Local energies of the spin-1 XX J₁–J₂ chain with single-ion anisotropy

Each site n ∈ ℤ has a spin Sₙ of length 1 (ħ = 1), and

H = Σₙ [SˣₙSˣₙ₊₁ + SʸₙSʸₙ₊₁ − 0.25 (SˣₙSˣₙ₊₂ + SʸₙSʸₙ₊₂) + 2 (Sᶻₙ)²].

Bound the ground-state energy per site, e, by Barta's inequality with Jastrow functions.

Bounds are rounded outwards (lower ones down, upper ones and ⟨H⟩ up). Gaps come from the printed bounds.

Turning S₁, S₃, … by π about z leaves no positive off-diagonal element. The ground state is then nonnegative, so for any ψ > 0, e is an average of the local energy Hψ/ψ per site over configurations, and at least its minimum. For spins of length s and z component m, put ψ = φ Π √binomial(2s, s + m). A step from m to m ± 1 then contributes s ∓ m in place of a square root. In patterns, +, 0 and − are m = 1, 0 and −1.

For φ = 1 the local energy is 2 on the repeated pattern +, −1.25 on 0, −0.125 on +0, 0 on +−, −7/12 on +00 and −0.75 on +000, and a search of all patterns finds nothing lower than −1.25.

For φ = Πₙ u^((Sᶻₙ)²), lowering Sᶻₙ and raising Sᶻₙ₊₁ multiplies φ by u^(−2Sᶻₙ + 2Sᶻₙ₊₁ + 2); lowering Sᶻₙ and raising Sᶻₙ₊₂, by u^(−2Sᶻₙ + 2Sᶻₙ₊₂ + 2) (with the values before the move).

pattern | local energy | at u = 5/6
+ | 2 | 2.0000
0 | −1.25u² | −0.8681
+0 | −0.125u² | −0.0868
+− | 2 − 2u⁻² | −0.8800
+0− | 0.5 − (5/6)u⁻² | −0.7000

Each piece of the local energy depends on at most three consecutive spins, so a configuration is a path through overlapping words, and the lowest is a cycle. The table shows a few, including the lowest from a search of them all, the pattern +−, so e ≥ −0.88.

For φ = Πₙ u^((Sᶻₙ)²) v^(SᶻₙSᶻₙ₊₁), lowering Sᶻₙ and raising Sᶻₙ₊₁ multiplies φ by u^(−2Sᶻₙ + 2Sᶻₙ₊₁ + 2) v^(−Sᶻₙ₋₁ + Sᶻₙ − Sᶻₙ₊₁ + Sᶻₙ₊₂ − 1); lowering Sᶻₙ and raising Sᶻₙ₊₂, by u^(−2Sᶻₙ + 2Sᶻₙ₊₂ + 2) v^(−Sᶻₙ₋₁ + Sᶻₙ₊₃).

pattern | local energy | at u = 19/25, v = 10/11
+ | 2 | 2.0000
0 | −u²v⁻¹ − 0.25u² | −0.77976
+0 | 1 − v − 0.125u² | 0.0187
+− | 2 − 2u⁻²v³ | −0.6015
+0− | 2/3 − (2/3)u⁻²v − (1/6)(u⁻²v² + v) | −0.7726
++−− | 2 − u⁻²v⁻¹ − 0.5u⁻² | −0.7701

With words of five spins, the search finds no cycle below the pattern 0, so e ≥ −0.77976.

A matrix-product state of bond dimension 32 gives e ≤ −0.601. Each row below optimizes one factor for every product of z components of its type and of even degree. The factors printed above were simplified, so a row of the same type can do better. A gap is the distance to −0.601 as a fraction of that bound's depth below the infinite-temperature energy of 4/3.

products | factors | e ≥ | gap | some lowest patterns | ⟨H⟩ in ψ | time
one site | 1 | −0.871 | 14% | 0, +− | −0.388 | 0.01 s
pairs, distance ≤ 1 | 2 | −0.778 | 9.2% | 0, +−0, ++−− | −0.464 | 0.01 s
pairs, distance ≤ 2 | 3 | −0.747 | 7.5% | 0, +−, ++−− | −0.518 | 0.02 s
pairs, distance ≤ 3 | 4 | −0.722 | 6.3% | 0, +−, ++−− | −0.527 | 0.1 s
degree ≤ 4, distance ≤ 2 | 8 | −0.685 | 4.3% | 0, +−, ++−− | −0.529 | 0.05 s
degree ≤ 4, distance ≤ 3 | 17 | −0.657 | 2.9% | 0, ++−−0, +0+−− | −0.535 | 0.5 s

So local energies and that state give −0.657 ≤ e ≤ −0.601. The lower bound comes from the optimized factors of the row “degree ≤ 4, distance ≤ 3”, by a separate certificate that is not printed. For comparison, locally translation-invariant density matrices on five spins give e ≥ −0.667 (0.4 s).